Band minimum with Rashba spin–orbit coupling and a Zeeman term, in a hexagonal lattice with plane group p6

A spin-½ particle in the infinite plane has H = p² + 0.3 p₁σy − 0.3 p₂σx + 0.05 σz + V, where p₁ and p₂ are the components of −i∇ along ∇x and across it (on the side of ∇y), and

V = C₁ − C₂
C₁ = cos(2x − y) + cos(x − 2y) + cos(x + y)
C₂ = cos(3x − y) + cos(2x − 3y) + cos(x + 2y)

The coordinates are the phases bᵢ·r of the cell's reciprocal basis, so ∇² = ∂x² + ∂x∂y + ∂y², with energies in units of ħ²b₁²/2m. Reciprocal vectors G = (h, j) have integer entries, and |G|² = h² + hj + j². Bound its least energy E₁ over all Bloch vectors.

Bounds are rounded outwards (lower ones down, upper ones up), and squared distances are rounded up. Percentages come from the printed numbers.

Term by term V ≥ −(1×3 + 1×3) = −6, and subdividing the cell proves V ≥ v = −3.71. First bound E₀, the least energy of p² + V, whose eigenfunction is positive and so fully symmetric.

function | t = p² | mean square
f₁ = 1 | 0 | 1
f₂ = cos x + cos y + cos(x − y) | 1 | 3/2
f₃ = cos(2x − y) + cos(x − 2y) + cos(x + y) | 3 | 3/2
f₄ = cos 2x + cos 2y + cos(2x − 2y) | 4 | 3/2
f₅ = cos(3x − y) + cos(2x − 3y) + cos(x + 2y) | 7 | 3/2
f₆ = cos(3x − 2y) + cos(2x + y) + cos(x − 3y) | 7 | 3/2
f₇ = cos 3x + cos 3y + cos(3x − 3y) | 9 | 3/2
f₈ = cos(4x − 2y) + cos(2x − 4y) + cos(2x + 2y) | 12 | 3/2
f₉ = cos(4x − 3y) + cos(3x + y) + cos(x − 4y) | 13 | 3/2
f₁₀ = cos 4x + cos 4y + cos(4x − 4y) | 16 | 3/2
f₁₁ = cos(5x − 2y) + cos(3x − 5y) + cos(2x + 3y) | 19 | 3/2

C₁f₁ = f₃
C₂f₁ = f₅
Vf₁ = f₃ − f₅
C₁f₃ = (3/2) f₁ + f₃ + f₇ + (1/2) f₈
C₂f₃ = (1/2) f₂ + (1/2) f₄ + (1/2) f₆ + (1/2) f₉ + (1/2) f₁₀ + (1/2) f₁₁
Vf₃ = 1.5 f₁ − 0.5 f₂ + f₃ − 0.5 f₄ − 0.5 f₆ + f₇ + 0.5 f₈ − 0.5 f₉ − 0.5 f₁₀ − 0.5 f₁₁

Orthogonal to f₁ and f₃, p² + V ≥ t + v ≥ 1 − 3.71 = −2.71. So E = −2.753 is a lower bound if the Schur complement of p² + V − E on f₁ and f₃ is nonnegative. Each other function lowers that by at most the product of its couplings over t + v − E, which leaves [[a, b], [b, c]], with
a = 2.753 − 1.5/6.043 ≥ 2.5047
c = 10.1295 − 0.375/0.043 − 0.375/3.043 − 0.375/6.043 − 1.5/8.043 − 0.375/11.043 − 0.375/12.043 − 0.375/15.043 − 0.375/18.043 ≥ 0.9259
b = 1.5
As a > 0 and ac ≥ b², E₀ ≥ −2.753. From above, f₁ + u f₃ has energy (3 u + 6 u²)/(1 + 1.5 u²), and u = −0.23 gives E₀ ≤ −0.345. More functions give −0.60611 ≤ E₀ ≤ −0.60610.

Without V the least energy is min [p² − √(0.09 p² + 0.0025)] = −0.05, so E₁ ≥ −3.7600. Multiplying the minimizing spinor plane wave by that eigenfunction gives E₁ ≤ E₀ − 0.05 ≤ −0.6561. Completing squares, H = (p₁ + 0.15σy)² + (p₂ − 0.15σx)² − 0.045 + 0.05σz + V. A gauge field, even a matrix one, can't bring the kinetic energy below that of the spinor's modulus, so this diamagnetic inequality gives E₁ ≥ E₀ − 0.045 − 0.05 ≥ −0.7012. Or give a share s of p² to the spin terms and the rest to V, and add the two parts' least energies. These rows include the best of s = 0.1, 0.2, …, 0.9:

s | spin part ≥ | lattice part ≥ | E₁ ≥
0.2 | −0.1181 | −0.7287 | −0.8468
0.4 | −0.0674 | −0.9123 | −0.9797

V's symmetries, with the spin turned to match, leave 1/6 of the zone, a triangle with corners Γ = (0, 0), K′ = (2/3, −1/3) and K = (1/3, 1/3). Keep 374 spinor waves, and use H ≥ p² − 0.3 |p| − 3.76 on the rest, with |p| ≥ |G| − max |k|, in a Schur complement at energy 0.4, to get a lower matrix. Cut the domain into cells, and let μ be the lower matrix's least eigenvalue at k, which is at most the lowest band there. For any point c, μ − |k − c|² is concave in k, so its least value at the corners bounds the whole cell. With rounded entries, eight triangles give E₁ ≥ −0.6671:

corners | μ there | c | squared distance to c | least difference
Γ, (1/24, −1/48), (1/24, 1/24) | −0.6654, −0.6652, −0.6642 | (0.02, 0.01) | 0.0007, 0.0008, 0.0022 | −0.6664
(1/24, −1/48), (1/12, −1/24), (1/24, 1/24) | −0.6652, −0.6642, −0.6642 | (0.05, 0) | 0.0007, 0.0015, 0.0015 | −0.6659
(1/24, 1/24), (1/12, −1/24), (1/12, 1/12) | −0.6642, −0.6642, −0.6598 | (0.08, 0) | 0.0017, 0.0017, 0.0073 | −0.6671
(1/12, −1/24), (1/6, −1/12), (1/12, 1/12) | −0.6642, −0.6598, −0.6598 | (0.09, 0) | 0.0021, 0.0065, 0.0065 | −0.6663
(1/12, 1/12), (1/6, −1/12), (1/6, 1/6) | −0.6598, −0.6598, −0.6351 | (0.15, 0) | 0.0059, 0.0059, 0.0309 | −0.6660
(1/6, −1/12), (1/3, −1/6), (1/6, 1/6) | −0.6598, −0.6351, −0.6351 | (0.17, −0.01) | 0.0057, 0.0257, 0.0307 | −0.6658
(1/6, 1/6), (1/3, −1/6), K | −0.6351, −0.6351, −0.5190 | (0.27, 0) | 0.0213, 0.0213, 0.1363 | −0.6564
(1/3, −1/6), K′, K | −0.6351, −0.5190, −0.5190 | (0.33, −0.03) | 0.0183, 0.1033, 0.1333 | −0.6534

Ritz's value at Γ gives E₁ ≤ −0.665391. The slack is the distance to the best upper bound, as a share of E₀ − E₁ ≈ 0.0593. Now bisect the worst cell repeatedly, each half keeping its parent's bound if that is better. Here the corner values and distances aren't rounded.

method | E₁ ≥ | slack | time
diamagnetic | −0.7012 | 60% | –
sharing, s = 0.2 | −0.8468 | 306% | –
one triangle | −0.7004 | 59% | 0.3 s
eight triangles | −0.66621 | 1.4% | 2.9 s
30 triangles | −0.665409 | 0.030% | 11 s

So −0.665409 ≤ E₁ ≤ −0.665391. The spin terms gain between 1.18 and 1.19 times what they do without V. At other couplings:

spin–orbit terms times | E₀ − E₁ | without V | a near-best k
0.5 | [0.0523, 0.0524] | 0.0500 | (0, 0)
1 | [0.0592, 0.0594] | 0.0500 | (0, 0)
1.5 | [0.0771, 0.0773] | 0.0630 | (0.16, 0.03)